Quantum Max Cut on a graph with 7 vertices and 10 edges

On 7 qubits, hᵢⱼ = (1 − SWAPᵢⱼ)/2 projects on a singlet. Bound the top eigenvalue λ of Σ hᵢⱼ over the 10 edges 1–2, 2–3, 2–4, 2–5, 3–4, 4–5, 4–7, 5–6, 5–7, 6–7.

Bounds are rounded outwards (lower ones down, upper ones up). Percentages come from the printed bounds, and the share of λ that the matching achieves is rounded down.

Any state's score bounds λ from below. A maximum cut, {1,3,5,7} | {2,4,6}, misses 2–4, 5–7, and scores 8/2 as a product state. Singlets on the matching 2–3, 4–7, 5–6 leave 1/4 on the other edges, and score 3 + 7/4 = 4.75.

From above, a star of d edges has Σh ≤ (d+1)/2, so the positive parts of 2⟨h⟩ − 1 form a fractional matching. Its dual, yᵢ + yⱼ ≥ 1 with y = 1 on {2} and 1/2 on {3…7} (0 elsewhere), gives λ ≤ (10 + 3.5)/2 = 6.75.

Squares of Hermitian operators are nonnegative, and expand by h² = h and {hᵢⱼ, hᵢₖ} = (hᵢⱼ + hᵢₖ − hⱼₖ)/2.
  (4 − 2(h₁₂ + h₂₃ + h₂₅) − h₂₄)² = 16 − 7(h₁₂ + h₂₃ + h₂₅) − 4h₂₄ − 2(h₁₃ + h₁₅ + h₃₅) − (h₁₄ + h₃₄ + h₄₅), weight 2
  (9 − 5h₁₂ − 4(h₂₃ + h₂₅) − 2h₂₄)² = 81 − 40h₁₂ − 34(h₂₃ + h₂₅) − 19h₂₄ − 10(h₁₃ + h₁₅) − 5h₁₄ − 4(h₃₄ + h₄₅) − 8h₃₅, weight 1
  (4 − h₂₄ − 2(h₃₄ + h₄₅ + h₄₇))² = 16 − 4h₂₄ − 7(h₃₄ + h₄₅ + h₄₇) − (h₂₃ + h₂₅ + h₂₇) − 2(h₃₅ + h₃₇ + h₅₇), weight 2
  (9 − 2h₂₄ − 4(h₃₄ + h₄₅) − 5h₄₇)² = 81 − 19h₂₄ − 34(h₃₄ + h₄₅) − 40h₄₇ − 4(h₂₃ + h₂₅) − 5h₂₇ − 8h₃₅ − 10(h₃₇ + h₅₇), weight 1
  (3 − 2(h₅₆ + h₅₇ + h₆₇))² = 9 − 6(h₅₆ + h₅₇ + h₆₇), weight 9
The weighted sum is ≥ 0, with constant 2×16 + 81 + 2×16 + 81 + 9×9 = 307. Dropping non-edges, each coefficient of −h should reach 54:
  1–2: 2×7 + 40 = 54
  2–3: 2×7 + 34 + 2×1 + 4 = 54
  2–4: 2×2×4 + 2×19 = 54
  2–5: 2×7 + 34 + 2×1 + 4 = 54
  3–4: 2×1 + 4 + 2×7 + 34 = 54
  4–5: 2×1 + 4 + 2×7 + 34 = 54
  4–7: 2×7 + 40 = 54
  5–6: 9×6 = 54
  5–7: 2×2 + 10 + 9×6 = 68
  6–7: 9×6 = 54
So λ ≤ 307/54 < 5.6852.

Diagonalization certifies 5.46411 ≤ λ ≤ 5.46412. Measured from the lower end, the stars are 24% off and these squares 4.0%. At level k of a hierarchy, a semidefinite program finds the best sum of squares of degree-k polynomials in Paulis or swaps:
  Pauli level 1 (21 moments): λ ≤ 7.0872, 30% off
  swap level 1 (126 moments): λ ≤ 5.4930, 0.53% off
  Pauli level 2 (126 moments): λ ≤ 5.4700, 0.11% off
  swap level 2 (231 moments, 1 s): λ ≤ 5.46412, <0.001% off

Uncertified ⟨h⟩ at swap level 1 (in brackets, the top eigenstate): 0.75 (0.76) on 1–2, 0.61 (0.61) on 2–3, 0.16 (0.14) on 2–4, 0.56 (0.54) on 2–5, 0.61 (0.61) on 3–4, 0.58 (0.63) on 4–5, 0.73 (0.69) on 4–7, 0.69 (0.66) on 5–6, 0.06 (0.05) on 5–7, 0.73 (0.77) on 6–7.

Total spin 7/2 scores 0. For each lower total spin S, the top eigenvalue, and its bound from swap level 1 with ⟨hS²⟩ = S(S+1)⟨h⟩ imposed:
  S = 5/2, irrep [6,1], dimension 7 − 1 = 6: 2.756; bound 2.763
  S = 3/2, irrep [5,2], dimension 21 − 7 = 14: 4.578; bound 4.625
  S = 1/2, irrep [4,3], dimension 35 − 21 = 14: 5.464; bound 5.492
Only S = 1/2 has a bound reaching λ.

By the printed squares alone, the matching achieves 4.75/5.6852 ≥ 83.5% of λ.